Testing whether energies add for a cosh-type well on the line

A particle on the line has H = −d²/dx² + V with V = cosh⁴x − 8 sech²x (ħ²/2m = 1). E₀ is its lowest energy. The ground state has no node, so work among even states. Put y = sech²x ∈ (0, 1], so that y′ = −2y tanh x, tanh²x = 1 − y and V = 1/y² − 8y. Let e₁ and e₂ be the corresponding energies with V replaced by V₁ = 1/y² and by V₂ = −8y. Prove or refute the claim E₀ ≥ e₁ + e₂.

Bounds are rounded outwards (lower ones down, upper ones up). Percentages and bounds on e₁ + e₂ come from the rounded numbers as printed.

Adding the two Hamiltonians counts the kinetic energy twice, so the claim is not automatic. For real W(x), integrating ‖ψ′ + Wψ‖² by parts gives H = A†A + U, with A = d/dx + W and U = V + W′ − W². As A†A ≥ 0, H ≥ inf U, and a number lies under U if the difference can be written with no negative term.

For V₁. With W = (a/y + b) tanh x, U = (1 − a²)/y² + (a² − 2ab + 2a)/y + 2ab − b² − a + (b² + b)y, and inf U is largest near a = 1.00 and b = 0.919. For W = (1/y + 1) tanh x,
  W′ = 2/y − 1 + y and W² = 1/y² + 1/y − 1 − y
  U = 1/y + 2y
  y(U − 14/5) = 1 − 14y/5 + 2y² = 2(y − 7/10)² + 1/50 ≥ 0
so e₁ ≥ 14/5 = 2.8.

For V₂. With W = a tanh x, U = −a² + (a² + a − 8)y, and inf U is largest near a = 2.37. For W = (19/8) tanh x,
  W′ = 19y/8 and W² = 361/64 − 361y/64
  U = y/64 − 361/64
  U + 361/64 = y/64 ≥ 0
so e₂ ≥ −361/64 > −5.65.

For V. The state ψ = (sech x)^a has ⟨yⁿ⁺¹⟩/⟨yⁿ⟩ = 2(a + n)/(2a + 2n + 1), and kinetic energy a²/(2a + 1). So ⟨H⟩ = a²/(2a + 1) + (2a − 1)(2a − 3)/(4(a − 1)(a − 2)) − 16a/(2a + 1), which has a minimum near a = 3.77, and a = 4 gives E₀ ≤ 16/9 + 35/24 − 64/9 = −31/8 < −3.87.

So E₀ ≤ −3.87 < −2.85 ≤ e₁ + e₂, and the claim is false. Numerically (uncertified) e₁ ≈ 2.945, e₂ ≈ −5.628 and E₀ ≈ −3.938, so the sum is off by 41% of the zero-point energy (3.06).